Closed walks for free fermions on a graph of twelve sites and 14 bonds

Each site has one fermion mode, and the number of particles is free. Enclose the lowest eigenvalue E₀ of
  (a) H = (−c₁†c₂ + c₂†c₃ − c₂†c₄ − c₃†c₅ − c₄†c₆ − c₄†c₇ − c₅†c₆ − c₆†c₈ − c₇†c₈ − c₇†c₉ − c₈†c₁₀ − c₉†c₁₁ + c₁₀†c₁₁ − c₁₀†c₁₂ + h.c.)
  (b) H = (−c₁†c₂ + c₂†c₃ − 2c₂†c₄ − c₃†c₅ − c₄†c₆ + c₄†c₇ − c₅†c₆ + c₆†c₈ − c₇†c₈ − c₇†c₉ − 2c₈†c₁₀ − c₉†c₁₁ + c₁₀†c₁₁ − c₁₀†c₁₂ + h.c.)

Bounds, including intermediate ones, are rounded outwards (lower ones down, upper ones up). Percentages come from the rounded numbers as printed.

(a) Let T be the one-particle matrix. Filling its negative levels gives E₀ = (tr T − S)/2, with S = tr |T|. S is bounded through the traces of powers of T, which are sums over closed walks. Here tr T = 0. Applied to each site's unit vector, T, T² and T³ give
  site 1 (and 12, in another order): (0, −1, 0, 0, 0, 0, 0, 0, 0, 0, 0, 0), (1, 0, −1, 1, 0, 0, 0, 0, 0, 0, 0, 0), (0, −3, 0, 0, 1, −1, −1, 0, 0, 0, 0, 0)
  site 2 (and 10): (−1, 0, 1, −1, 0, 0, 0, 0, 0, 0, 0, 0), (0, 3, 0, 0, −1, 1, 1, 0, 0, 0, 0, 0), (−3, 0, 4, −5, −1, 1, 0, −2, −1, 0, 0, 0)
  site 3 (and 11): (0, 1, 0, 0, −1, 0, 0, 0, 0, 0, 0, 0), (−1, 0, 2, −1, 0, 1, 0, 0, 0, 0, 0, 0), (0, 4, 0, −1, −3, 1, 1, −1, 0, 0, 0, 0)
  site 4 (and 8): (0, −1, 0, 0, 0, −1, −1, 0, 0, 0, 0, 0), (1, 0, −1, 3, 1, 0, 0, 2, 1, 0, 0, 0), (0, −5, −1, 0, 1, −6, −6, 0, 0, −2, −1, 0)
  site 5 (and 9): (0, 0, −1, 0, 0, −1, 0, 0, 0, 0, 0, 0), (0, −1, 0, 1, 2, 0, 0, 1, 0, 0, 0, 0), (1, −1, −3, 1, 0, −4, −2, 0, 0, −1, 0, 0)
  site 6 (and 7): (0, 0, 0, −1, −1, 0, 0, −1, 0, 0, 0, 0), (0, 1, 1, 0, 0, 3, 2, 0, 0, 1, 0, 0), (−1, 1, 1, −6, −4, 0, 0, −6, −2, 0, 1, −1)
Their squared norms add up to tr T² = 2 + 2·3 + 2·2 + 2·3 + 2·2 + 2·3 = 28, tr T⁴ = 2·3 + 2·12 + 2·7 + 2·17 + 2·7 + 2·16 = 124 and tr T⁶ = 2·12 + 2·57 + 2·29 + 2·104 + 2·33 + 2·97 = 664. By Hölder's inequality, √((tr T²)³/tr T⁴) ≤ S ≤ √(n tr T²) for n sites. That is √(28³/124) ≤ S ≤ √(12·28), or 13.3053 ≤ S ≤ 18.3304.

By the rows' sums of absolute values, every level has a size x between 0 and 3. Sum over the levels a polynomial that is nonnegative there, and whose only odd power is x:
  (2x − 3)²(3 − x)(x + 6) = −4x⁴ + 99x² − 243x + 162, so S ≤ (−4·124 + 99·28 + 162·12)/243 = 4220/243 ≤ 17.3663
  (2x² − 7x + 5)²(4x² + 28x + 59) = 16x⁶ − 272x⁴ + 2211x² − 3430x + 1475, so S ≤ (16·664 − 272·124 + 2211·28 + 1475·12)/3430 = 4036/245 ≤ 16.4735
  x(x − 2)²(3 − x)(7x² + 49x + 100) = −7x⁶ + 131x⁴ − 1012x² + 1200x, so S ≥ (7·664 − 131·124 + 1012·28)/1200 = 13.95
Finally, E₀ = −S/2.

Hence −8.2368 ≤ E₀ ≤ −6.975, a gap of 18% of the upper bound's depth below the spectrum's mean (at 0). Numerically (uncertified) E₀ ≈ −7.6531, so the upper bound has 54% of the slack.

(b) Here tr T = 0. Applied to each site's unit vector, T, T² and T³ give
  site 1 (and 12): (0, −1, 0, 0, 0, 0, 0, 0, 0, 0, 0, 0), (1, 0, −1, 2, 0, 0, 0, 0, 0, 0, 0, 0), (0, −6, 0, 0, 1, −2, 2, 0, 0, 0, 0, 0)
  site 2 (and 10): (−1, 0, 1, −2, 0, 0, 0, 0, 0, 0, 0, 0), (0, 6, 0, 0, −1, 2, −2, 0, 0, 0, 0, 0), (−6, 0, 7, −16, −2, 1, 0, 4, 2, 0, 0, 0)
  site 3 (and 11): (0, 1, 0, 0, −1, 0, 0, 0, 0, 0, 0, 0), (−1, 0, 2, −2, 0, 1, 0, 0, 0, 0, 0, 0), (0, 7, 0, −1, −3, 2, −2, 1, 0, 0, 0, 0)
  site 4 (and 8): (0, −2, 0, 0, 0, −1, 1, 0, 0, 0, 0, 0), (2, 0, −2, 6, 1, 0, 0, −2, −1, 0, 0, 0), (0, −16, −1, 0, 2, −9, 9, 0, 0, 4, 1, 0)
  site 5 (and 9): (0, 0, −1, 0, 0, −1, 0, 0, 0, 0, 0, 0), (0, −1, 0, 1, 2, 0, 0, −1, 0, 0, 0, 0), (1, −2, −3, 2, 0, −4, 2, 0, 0, 2, 0, 0)
  site 6 (and 7): (0, 0, 0, −1, −1, 0, 0, 1, 0, 0, 0, 0), (0, 2, 1, 0, 0, 3, −2, 0, 0, −2, 0, 0), (−2, 1, 2, −9, −4, 0, 0, 9, 2, 0, −2, 2)
So tr T² = 2 + 2·6 + 2·2 + 2·6 + 2·2 + 2·3 = 40, tr T⁴ = 2·6 + 2·45 + 2·10 + 2·50 + 2·7 + 2·22 = 280 and tr T⁶ = 2·45 + 2·366 + 2·68 + 2·440 + 2·42 + 2·199 = 2320. By Hölder's inequality, √(40³/280) ≤ S ≤ √(12·40), or 15.1185 ≤ S ≤ 21.9090.

Now x ≤ 4:
  (2x − 3)²(4 − x)(x + 7) = −4x⁴ + 139x² − 363x + 252, so S ≤ (−4·280 + 139·40 + 252·12)/363 = 2488/121 ≤ 20.5620
  (x² − 4x + 3)²(x² + 8x + 19) = x⁶ − 23x⁴ + 235x² − 384x + 171, so S ≤ (2320 − 23·280 + 235·40 + 171·12)/384 = 611/32 ≤ 19.0938
  x(2x − 5)²(4 − x)(36x² + 324x + 845) = −144x⁶ + 4504x⁴ − 56325x² + 84500x, so S ≥ (144·2320 − 4504·280 + 56325·40)/84500 ≥ 15.6918
Finally, E₀ = −S/2.

Hence −9.5469 ≤ E₀ ≤ −7.8459, a gap of 22% of the upper bound's depth below the spectrum's mean (at 0). Numerically E₀ ≈ −8.8541, so the upper bound has 59% of the slack.